From D towards DQG, one inequality at a time: PNP, (7e, 6o)

The model geometry is linear, with these bond lengths in Å: each P–N 1.57. H is the Coulomb Hamiltonian of 7 electrons in the 6 natural orbitals of a ²B₃g CASSCF/cc-pVDZ solution, with 15 inner orbitals (6 ag, 1 b₂g, 1 b₃g, 5 b₁u, 1 b₂u, 1 b₃u) kept full. This finite model is defined by its integrals in double precision, and its lower bounds say nothing about the continuum.

Orbitals (D2h labels; main atomic weights):
1 (b₃u): π(P–N); N 2p 67%, P 3p 32%
2 (b₂u): π(P–N); N 2p 65%, P 3p 34%
3 (b₂g), 4 (b₃g): nonbonding π; P 3p 100%
5 (b₃u): π*(P–N); P 3p 67%, N 2p 32%
6 (b₂u): π*(P–N); P 3p 66%, N 2p 34%

The determinant Φ with occupations |222100⟩ and unpaired spins up lies at −735.8377 hartree. E is H's lowest doublet eigenvalue, in millihartree (mEh) from there, and −E will be called the correlation energy. Starting from the D lower bound, how much does each short violated inequality of type Q or G buy?

Energy bounds are rounded outwards (lower ones down, upper ones up). The gaps and percentages that follow come from the printed numbers.

⟨H⟩ is linear in the one- and two-electron density matrices (the moments), so its minimum under conditions that every state obeys is a lower bound, here certified in interval arithmetic. The minimizing moments are called the optimum. With annihilators a, occupations n = a†a and their total N, ⟨B†B⟩ ≥ 0 for any linear combination B of monomials aa (D), a†a† (Q) or a†a (G). With S_z = S = 1/2, the sum rules are ⟨X(N↑ − 4)⟩ = ⟨X(N↓ − 3)⟩ = ⟨XS₊⟩ = 0 for X = 1 or a†a.

Full CI (51 ²B₃g functions) gives a state Ψ with the leading weights |222100⟩ 0.850, |220120⟩ 0.048, |221011⟩ 0.021, |212101⟩ 0.021, |112111⟩ 0.016, |202102⟩ 0.014 and occupations 1.961, 1.917, 1.854, 0.981, 0.183, 0.105. Another doublet lies only about 5.5 mEh higher, so an optimum may resemble a mixture of states more than Ψ. Ψ proves E ≤ −98.53 and is numerically exact, so a lower bound's gap to that is its own slack. D gives E ≥ −1439.8, a gap of 1361% of the correlation energy, and DQG gives E ≥ −118.26 (20%, in 0.1 s). Each step below finds a few monomials that expose a violation in the last optimum, imposes the condition on all their combinations (a small block of its matrix), and minimizes again. Progress is given as a share of the way from D to DQG. Moments are uncertified, and those of the D optimum include the occupations 2.319, 2.900, 0.225, 0.225, 0.956, 0.375.

Step 1. The optimum violates G on orbitals 1, 2 [π(P–N)]. For B = a†₂↑a₁↓, B†B = n₁↓(1−n₂↑) = n₁↓ − n₁↓n₂↑ has the mean 0.027 in Ψ, but −2.833 in that optimum. Then E ≥ −1420.6, up by 19.2, and 1.5% of the way.

Step 2. The optimum violates G on orbitals 1, 2 [π(P–N)]. For B = a†₂↑a₁↑, B†B = n₁↑(1−n₂↑) = n₁↑ − n₁↑n₂↑ has the mean 0.029 in Ψ, but −2.136 in that optimum. Then E ≥ −1402.2, up by 18.4, and 2.8% of the way.

Step 3. The optimum violates G on orbitals 1 [π(P–N)] and 3 [nonbonding π]. For B = a†₁↑a₃↑, B†B = (1−n₁↑)n₃↑ = n₃↑ − n₁↑n₃↑ has the mean 0.019 in Ψ, but −1.703 in that optimum. Then E ≥ −1401.5, up by 0.7, and 2.9% of the way.

Step 4. The optimum violates G on orbitals 2 [π(P–N)] and 3 [nonbonding π]. For B = a†₂↑a₃↓, B†B = (1−n₂↑)n₃↓ = n₃↓ − n₂↑n₃↓ has the mean 0.026 in Ψ, but −1.321 in that optimum. Then E ≥ −1392.8, up by 8.7, and 3.6% of the way.

Step 5. The optimum violates G on orbitals 1, 2 [π(P–N)] and 3, 4 [nonbonding π]. Take B₁ = a†₃↑a₄↑ and B₂ = a†₁↑a₂↑.
rounded mean of | Ψ | after step 4
B₁†B₁ = (1−n₃↑)n₄↑ = n₄↑ − n₃↑n₄↑ | 0.058 | 0.377
B₂†B₂ = (1−n₁↑)n₂↑ = n₂↑ − n₁↑n₂↑ | 0.016 | −0.115
B₁†B₂ = a†₄↑a₃↑a†₁↑a₂↑ = a†₁↑a†₄↑a₃↑a₂↑ | 0.003 | −1.525
The last column's −0.115 for B₂ is already impossible, and the cross term makes it worse. For B = B₁ + B₂, ⟨B†B⟩ = 0.377 − 0.115 − 2×1.525 = −2.788, against 0.080 in Ψ. Then E ≥ −1373.0, up by 19.8, and 5.1% of the way.

Step 6. The optimum violates G on orbitals 1, 2 [π(P–N)] and 3, 4 [nonbonding π]. Take B₁ = a†₃↑a₄↑ and B₂ = a†₁↓a₂↓.
rounded mean of | Ψ | after step 5
B₁†B₁ = (1−n₃↑)n₄↑ = n₄↑ − n₃↑n₄↑ | 0.058 | 0.566
B₂†B₂ = (1−n₁↓)n₂↓ = n₂↓ − n₁↓n₂↓ | 0.016 | −0.276
B₁†B₂ = a†₄↑a₃↑a†₁↓a₂↓ = a†₁↓a†₄↑a₃↑a₂↓ | −0.002 | 1.534
The last column's −0.276 for B₂ is already impossible, and the cross term makes it worse. For B = B₁ − B₂, ⟨B†B⟩ = 0.566 − 0.276 − 2×1.534 = −2.778, against 0.078 in Ψ. Then E ≥ −1350.8, up by 22.2, and 6.7% of the way.

Step 7. The optimum violates G on orbitals 2 [π(P–N)] and 3 [nonbonding π]. For B = a†₂↓a₃↑, B†B = (1−n₂↓)n₃↑ = n₃↑ − n₂↓n₃↑ has the mean 0.041 in Ψ, but −1.468 in that optimum. Then E ≥ −1327.3, up by 23.5, and 8.5% of the way.

Step 8. The optimum violates Q on orbitals 1, 2 [π(P–N)] and 3, 4 [nonbonding π]. Take B₁ = a†₂↑a†₄↑ and B₂ = a†₁↑a†₃↑.
rounded mean of | Ψ | after step 7
B₁†B₁ = (1−n₂↑)(1−n₄↑) = 1 − n₂↑ − n₄↑ + n₂↑n₄↑ | 0.000 | 0.074
B₂†B₂ = (1−n₁↑)(1−n₃↑) = 1 − n₁↑ − n₃↑ + n₁↑n₃↑ | 0.000 | 0.000
B₁†B₂ = a₄↑a₂↑a†₁↑a†₃↑ = a†₁↑a†₃↑a₄↑a₂↑ | 0.000 | 0.825
In the last column B₂ has a mean square of about zero, which by Cauchy–Schwarz leaves no room for such a cross term. For B = B₁ − B₂, ⟨B†B⟩ = 0.074 + 0.000 − 2×0.825 = −1.576, against 0.000 in Ψ. Then E ≥ −1323.9, up by 3.4, and 8.8% of the way.

Step 9. The optimum violates G on orbitals 1, 2 [π(P–N)]. Take B₁ = a†₂↑a₁↓ and B₂ = a†₁↑a₂↓.
rounded mean of | Ψ | after step 8
B₁†B₁ = n₁↓(1−n₂↑) = n₁↓ − n₁↓n₂↑ | 0.027 | 0.000
B₂†B₂ = (1−n₁↑)n₂↓ = n₂↓ − n₁↑n₂↓ | 0.013 | −0.111
B₁†B₂ = a†₁↓a₂↑a†₁↑a₂↓ = −a†₁↑a†₁↓a₂↓a₂↑ | −0.003 | 0.663
The last column's −0.111 for B₂ is already impossible, and the cross term makes it worse. For B = B₁ − B₂, ⟨B†B⟩ = 0.000 − 0.111 − 2×0.663 = −1.437, against 0.046 in Ψ. Then E ≥ −1316.4, up by 7.5, and 9.3% of the way.

Step 10. The optimum violates Q on orbitals 1, 2 [π(P–N)] and 5 [π*(P–N)]. Take B₁ = a†₂↑a†₅↓ and B₂ = a†₁↓a†₂↑.
rounded mean of | Ψ | after step 9
B₁†B₁ = (1−n₂↑)(1−n₅↓) = 1 − n₂↑ − n₅↓ + n₂↑n₅↓ | 0.022 | 0.360
B₂†B₂ = (1−n₁↓)(1−n₂↑) = 1 − n₁↓ − n₂↑ + n₁↓n₂↑ | 0.006 | −0.207
B₁†B₂ = (1 − n₂↑)a†₁↓a₅↓ | −0.007 | −0.786
The last column's −0.207 for B₂ is already impossible, and the cross term makes it worse. For B = B₁ + B₂, ⟨B†B⟩ = 0.360 − 0.207 − 2×0.786 = −1.419, against 0.014 in Ψ. Then E ≥ −1271.0, up by 45.4, and 13% of the way.

Some later steps, taken in the same way:
step | type | the block's lowest eigenvalue | E ≥ | of the way | gap over −E
15 | G | −0.69 | −1236.0 | 15% | 1154%
20 | G | −0.42 | −1182.7 | 19% | 1100%
30 | G | −0.37 | −1096.6 | 26% | 1013%
40 | G | −0.38 | −1037.9 | 30% | 953%

At step 10, withdrawing the block of step 1, 2, 3, 4, 5, 6, 7, 8, 9 or 10 would cost under 0.1, under 0.1, 50.2, 45.9, 1.8, 14.7, 37.2, 21.8, 7.7 or 45.4 mEh. After step 40, the whole matrices still have an eigenvalue of −0.44 in Q and −1.5 in G.